A sum of squares for a cluster–Ising model on an open chain of four sites

Each site has a spin ½ with Pauli matrices X, Y, Z, and a string is a product of these. Enclose the lowest eigenvalue E₀ of
  H = −X₁Z₂ − Z₁X₂Z₃ − Z₂X₃Z₄ − Z₃X₄ − 2X₁X₂ − 2X₂X₃ − 2X₃X₄

Bounds are rounded outwards (lower ones down, upper ones up). Unless stated otherwise, percentages come from the rounded numbers as printed.

Giving each term its own lowest eigenvalue, E₀ ≥ −10. The aim is to write the energy as a constant plus squares A†A, whose means cannot be negative. H is unchanged by the site permutation (1 4)(2 3). Average the ground state over the group that this generates, and write ≃ between operators that then have equal means. Then H ≃ −2X₁Z₂ − 2Z₁X₂Z₃ − 4X₁X₂ − 2X₂X₃. In A†A, two strings with real coefficients leave a cross term only if they commute, and a relative factor i reverses that. Take
  A₁ = X₃X₄ + 2iZ₃Y₄ + 8iX₁Y₂X₃ − 9Z₂X₃ + 4Y₁Y₂Z₃
    A₁†A₁ = 166 − 18Z₂X₄ − 36Z₂Y₃Y₄ − 144X₁X₂ + 72Y₁X₂Y₃ ≃ 166 − 18X₁Z₃ − 36Y₁Y₂Z₃ − 144X₁X₂ + 72Y₁X₂Y₃
  A₂ = 6X₂X₃ + Z₄ − iY₁X₂ + 5iY₂Z₄ − 2iZ₂Y₄ − 6X₁X₃
    A₂†A₂ = 103 + 12X₂X₃Z₄ − 60Z₂X₃Z₄ − 24Y₂X₃Y₄ − 72X₁X₂ − 4Z₂X₄ − 12X₁X₃Z₄ − 12Z₁X₂X₃ − 20X₂X₄ ≃ 103 − 60Z₁X₂Z₃ − 24Y₁X₂Y₃ − 72X₁X₂ − 4X₁Z₃ − 12Z₁X₂X₄ − 20X₁X₃
  A₃ = 4X₁ − 9X₂ + Z₃ + 4X₃ − 4iX₁Y₂ + iY₂X₃ − iY₂X₃Z₄ + Z₁Z₃
    A₃†A₃ = 133 − 72X₁X₂ + 8X₁Z₃ + 24X₁X₃ − 18X₂Z₃ − 72X₂X₃ − 72X₁Z₂ + 18Z₂X₃ − 18Z₂X₃Z₄ − 18Z₁X₂Z₃ − 2Y₂Y₃ + 2Y₂Y₃Z₄ + 2Z₁ + 8X₁X₃Z₄ + 8Y₁Y₂Z₃ − 2Z₄ − 2Z₁Y₂Y₃ + 2Z₁Y₂Y₃Z₄ ≃ 133 − 72X₁X₂ + 8X₁Z₃ + 24X₁X₃ − 72X₂X₃ − 72X₁Z₂ − 36Z₁X₂Z₃ − 2Y₂Y₃ + 8Z₁X₂X₄ + 8Y₁Y₂Z₃ + 2Z₁Y₂Y₃Z₄
Let W = A₁†A₁ + 3A₂†A₂ + 5A₃†A₃, and compare it with the energy term by term:
operator | coefficient in W | in 180H
X₁Z₂ | 5·(−72) = −360 | −360
Z₁X₂Z₃ | 3·(−60) + 5·(−36) = −360 | −360
X₁X₂ | −144 + 3·(−72) + 5·(−72) = −720 | −720
X₂X₃ | 5·(−72) = −360 | −360
X₁Z₃ | −18 + 3·(−4) + 5·8 = 10 | 0
Y₁Y₂Z₃ | −36 + 5·8 = 4 | 0
Y₁X₂Y₃ | 72 + 3·(−24) = 0 | 0
Z₁X₂X₄ | 3·(−12) + 5·8 = 4 | 0
X₁X₃ | 3·(−20) + 5·24 = 60 | 0
Y₂Y₃ | 5·(−2) = −10 | 0
Z₁Y₂Y₃Z₄ | 5·2 = 10 | 0
1 | 166 + 3·103 + 5·133 = 1140 | 0
So 180H ≃ W − 1140 − 10X₁Z₃ − 4Y₁Y₂Z₃ − 4Z₁X₂X₄ − 60X₁X₃ + 10Y₂Y₃ − 10Z₁Y₂Y₃Z₄. As ⟨W⟩ ≥ 0 and no string's mean exceeds 1 in size, E₀ ≥ (−1140 − 10 − 4 − 4 − 60 − 10 − 10)/180 = −619/90 ≥ −6.8778.

For an upper bound, start from the uniform mixture with X₁X₂ = X₂X₃ = X₃X₄ = 1. With c = cos θ and s = sin θ, U = exp(iθG/2) has U†PU = cP + i·sPG if P anticommutes with G. Apply U in turn for
  G = Y₃, c₁ = 24/25, s₁ = 7/25
  G = Y₂, c₂ = 24/25, s₂ = 7/25
  G = Y₁Z₃, c₃ = 40/41, s₃ = 9/41
  G = Z₂Y₄, c₄ = 40/41, s₄ = 9/41
Only products of the fixed strings have nonzero means in the starting state, so ⟨X₁Z₂⟩ = s₂c₃ = 56/205, ⟨Z₁X₂Z₃⟩ = c₂s₃c₄ = 1728/8405, ⟨Z₂X₃Z₄⟩ = c₁c₃s₄ = 1728/8405, ⟨Z₃X₄⟩ = s₁c₄ = 56/205, ⟨X₁X₂⟩ = c₂c₃c₄ = 1536/1681, ⟨X₂X₃⟩ = c₁c₂c₃c₄ = 36864/42025, ⟨X₃X₄⟩ = c₁c₃c₄ = 1536/1681. This gives ⟨H⟩ = −56/205 − 1728/8405 − 1728/8405 − 56/205 − 2·(1536/1681) − 2·(36864/42025) − 2·(1536/1681) ≤ −6.3668.

Hence −6.8778 ≤ E₀ ≤ −6.3668, a gap of 8.0% of the trial energy's depth below the spectrum's mean (at 0). Numerically (uncertified) E₀ ≈ −6.6507, so the upper bound has 56% of the slack. Of the unrounded lower bound's slack in the ground state, in shares rounded to add up, the squares in turn hold 8%, 11%, 14%, and the leftover terms 67%.